Two strictly correlated electrons in an exponential dot with a power-law core

In the continuous plane, two electrons have a density ρ that is the sum of a part ∝ (1 + r²/4)⁻⁵, holding 0.8, and a part ∝ exp(−0.4r), holding 1.2. Pairs at distance d repel with w = exp(−d/5)/d. V is the least mean repulsion of any plan, a joint distribution of the two positions with density ρ.

Bounds on the repulsion are rounded outwards (lower ones down, upper ones up). Gaps come from the printed numbers.

The distance is at most r₁ + r₂, with equality on opposite sides of the centre. Its mean is therefore at most ∫rρ ≈ 0.8·0.9817 + 1.2·5 ≈ 6.785, and as w is falling and convex, V ≥ w(∫rρ) ≥ 0.0379. Convexity also makes it best to match small radii with large ones, since swapping partners brings two distances closer together whenever one pair has both larger radii. With N(r) the mean number within r, the optimal plan has N(r₁) = t and N(r₂) = 2 − t, for t uniform in (0, 1). The two radii meet at r = 2.08.

To bound its energy, cut t into K equal slices. Since w is convex, a pair's mean repulsion in a slice is at least w at its mean distance (Jensen), and at most the chord of w there, drawn across all distances that the positions' ranges allow (w at the least, if they are unbounded). For K = 5, with the chords from unrounded radii:
t | inner radius | outer radius | mean distance | repulsion ≥ | ≤
0 to 0.2 | 0 to 0.510 | 8.09 to ∞ | 0.330 + 11.2 | 0.0086 | 0.0246
0.2 to 0.4 | 0.510 to 0.789 | 5.72 to 8.09 | 0.651 + 6.79 | 0.0303 | 0.0338
0.4 to 0.6 | 0.789 to 1.08 | 4.20 to 5.72 | 0.933 + 4.92 | 0.0529 | 0.0566
0.6 to 0.8 | 1.08 to 1.47 | 3.01 to 4.20 | 1.267 + 3.587 | 0.0780 | 0.0832
0.8 to 1 | 1.47 to 2.08 | 2.08 to 3.01 | 1.749 + 2.520 | 0.0997 | 0.1071

Averaging over the slices, with the last upper bound standing for V in gap/V:
K | V ≥ | V ≤ | gap/V | time
1 | 0.0379 | 0.3178 | 511% | <0.01 s
2 | 0.0502 | 0.0970 | 85% | <0.01 s
5 | 0.05390 | 0.06106 | 13% | 0.01 s
20 | 0.05472 | 0.05521 | 0.89% | 0.03 s
100 | 0.0547857 | 0.0548096 | 0.044% | 0.2 s
500 | 0.05478933 | 0.05479061 | 0.0023% | 0.8 s

The dual certificate is the Kantorovich potential u, with u′(r) = w′(r + f), where f is the partner's radius, and u(∞) = 0. Then u(r₁) + u(r₂) − w(d) is greatest on the plan, where it equals 0.2030, so V = ∫ρu − 0.2030. Uncertified values:
r | N(r) | f | w(r + f) | u(r) | u(f)
0.11 | 0.011 | 16.9 | 0.0020 | 0.2030 | 0.0020
0.24 | 0.050 | 12.4 | 0.0063 | 0.2029 | 0.0064
0.43 | 0.148 | 9.06 | 0.0158 | 0.2023 | 0.0166
0.65 | 0.299 | 6.75 | 0.0308 | 0.2006 | 0.0332
0.86 | 0.451 | 5.29 | 0.0475 | 0.1978 | 0.0528
1.1 | 0.609 | 4.14 | 0.0669 | 0.1926 | 0.0773
1.4 | 0.768 | 3.185 | 0.0872 | 0.1831 | 0.1071
1.7 | 0.888 | 2.565 | 0.0999 | 0.1710 | 0.1319
2.3 | 1.054 | 1.881 | 0.1036 | 0.1437 | 0.1630
3.6 | 1.304 | 1.254 | 0.0780 | 0.0930 | 0.1881
5.7 | 1.597 | 0.793 | 0.0420 | 0.0462 | 0.1988
9 | 1.849 | 0.434 | 0.0161 | 0.0168 | 0.2022